Certified bond orders and spin densities of an acyclic C₁₂H₁₄ non-Kekulé diradical in the Hubbard model

The molecule is C₁₂H₁₄, with the SMILES [CH2]C=CC(=CC=C)C(=C)C([CH2])=C. Its 12 carbons, numbered in that order, have one π orbital each, and the 11 bonds are 1–2–…–7, 8–9, 10–11, 4–8, 8–10 and 10–12. The Hamiltonian is H = −t Σ hᵢⱼ + U Σ nᵢ↑nᵢ↓, where hᵢⱼ = Σσ (c†ᵢσ cⱼσ + h.c.) hops along a bond. Here t = 1 and U = 3, so energies are in units of t.

Consider the lowest state of this finite lattice model with 12 π electrons and total spin S = Sᶻ = 1, or the equal mixture if there are several. We bound its expectation values of 12 local operators X, such as h₈₉, Sᶻ₁₁, n₁₁↑n₁₁↓ and S₈·S₉. A bond's order is ⟨hᵢⱼ⟩/2.

Bounds are rounded outwards (lower ones down, upper ones up, after a tiny safety margin that can shift even round values). Ratios and percentages come from the printed numbers.

The Hückel levels are ±2.214, ±1.675, ±1.414, ±1, ±0.539 and 0 (twice), so 12 free electrons leave an open shell, with two in the two orbitals at 0. A Lanczos vector of spin 1 over 627,264 determinants shows that the lowest triplet has ⟨H⟩ ≤ −7.4483, against −6.4295 for the best determinant found, a correlation energy of 1.0188. So that triplet's ⟨X⟩ lies between the least and greatest values over all moments that obey its ceiling on ⟨H⟩, make ⟨A†B⟩ a positive semidefinite matrix, and have ⟨A†Z⟩ = 0 for Z = Σnᵢ − 12 and the total Sᶻ − 1 and S⁺. They are also invariant under particle–hole conjugation and the four permutations of the atoms that preserve H. A and B run over 1, cᵢσ, nᵢ, nᵢ↑nᵢ↓, cᵢ↑cᵢ↓ and the spins Sᵢ and the families below, together with adjoints, spin-rotated images and i ↔ j.

level | added | moments | ⟨H⟩ ≥ | room under the ceiling | room/correlation energy | seconds for all X
1 | nᵢ↓cᵢ↑ on the 12 atoms | 393 | −8.1538 | 0.7055 | 69% | 6.0
2 | Sᶻᵢcⱼ↑ + S⁻ᵢcⱼ↓ on the 11 bonds | 718 | −7.7119 | 0.2636 | 26% | 15
3 | Sᶻᵢcₖ↑ + S⁻ᵢcₖ↓ on the 13 pairs i, k two bonds apart; c†ᵢσ cⱼσ′ and cᵢσ cⱼσ′ on the 11 bonds | 1713 | −7.5903 | 0.1420 | 14% | 120
4 | stationarity conditions, ⟨[H, A†B]⟩ = 0, true of any eigenstate, for A and B of the form cᵢ↑ or nᵢ↓cᵢ↑ | 1791 | −7.5827 | 0.1344 | 13% | 180

Each end of each interval on ⟨X⟩ has its own verified certificate.

X | free electrons | level 1 | level 2 | level 3 | level 4 | symmetry-averaged trial state
h₁₂ | 1.613 | [0.35, 1.87] | [0.73, 1.71] | [0.894, 1.627] | [1.018, 1.498] | 1.346
h₂₃ | 1.121 | [0.24, 1.70] | [0.51, 1.49] | [0.617, 1.353] | [0.722, 1.208] | 0.950
h₃₄ | 1.201 | [0.23, 1.39] | [0.58, 1.30] | [0.763, 1.253] | [0.844, 1.170] | 1.044
h₈₉ | 1.693 | [−0.14, 1.93] | [0.54, 1.80] | [0.801, 1.724] | [0.970, 1.547] | 1.383
h₈,₁₀ | 0.708 | [−0.26, 1.64] | [0.10, 1.34] | [0.245, 1.164] | [0.410, 1.001] | 0.666
h₈₉ − h₈,₁₀ | 0.985 | [−1.37, 1.88] | [−0.55, 1.50] | [−0.192, 1.331] | [0.060, 1.075] | 0.717
Sᶻ₉ | 0.000 | [−0.31, 0.51] | [−0.30, 0.45] | [−0.272, 0.326] | [−0.255, 0.277] | −0.099
Sᶻ₁₁ | 0.250 | [−0.30, 0.49] | [−0.10, 0.45] | [0.036, 0.407] | [0.055, 0.373] | 0.307
n₄↑n₄↓ | 0.250 | [0.01, 0.37] | [0.062, 0.255] | [0.086, 0.224] | [0.114, 0.202] | 0.153
n₁₁↑n₁₁↓ | 0.188 | [0.00, 0.22] | [0.023, 0.153] | [0.036, 0.133] | [0.060, 0.103] | 0.078
S₈·S₉ | −0.269 | [−0.73, 0.73] | [−0.63, −0.06] | [−0.583, −0.193] | [−0.515, −0.241] | −0.441
S₈·S₁₀ | −0.047 | [−0.69, 0.69] | [−0.44, 0.14] | [−0.302, 0.066] | [−0.275, 0.055] | −0.096

Level 2 proves that the interaction lowers ⟨n₁₁↑n₁₁↓⟩. Level 4 proves that bond 8–9 has a higher order than 8–10. No level proves that the interaction lowers ⟨S₈·S₉⟩ or that the spin density on atom 9 is negative, as in the trial state. Subtracting level 4's intervals of h₈₉ and h₈,₁₀ would give [−0.031, 1.137], 1.15 times as wide as bounding the difference itself. Stationarity narrows the intervals by 10% for S₈·S₁₀ up to 56% for n₁₁↑n₁₁↓.

A worse trial state raises the ceiling. At level 3 the interval for h₈,₁₀ then grows like this:

ceiling raised by | room | interval | width/√room
0 | 0.1420 | [0.245, 1.164] | 2.4
0.1 | 0.2420 | [0.109, 1.294] | 2.4
0.4 | 0.5420 | [−0.177, 1.546] | 2.3
2 | 2.1420 | [−1.036, 1.984] | 2.1

From the first row to the third, the width goes as the room to the power 0.47, near the ½ expected if the least energy at fixed ⟨X⟩ is quadratic in ⟨X⟩.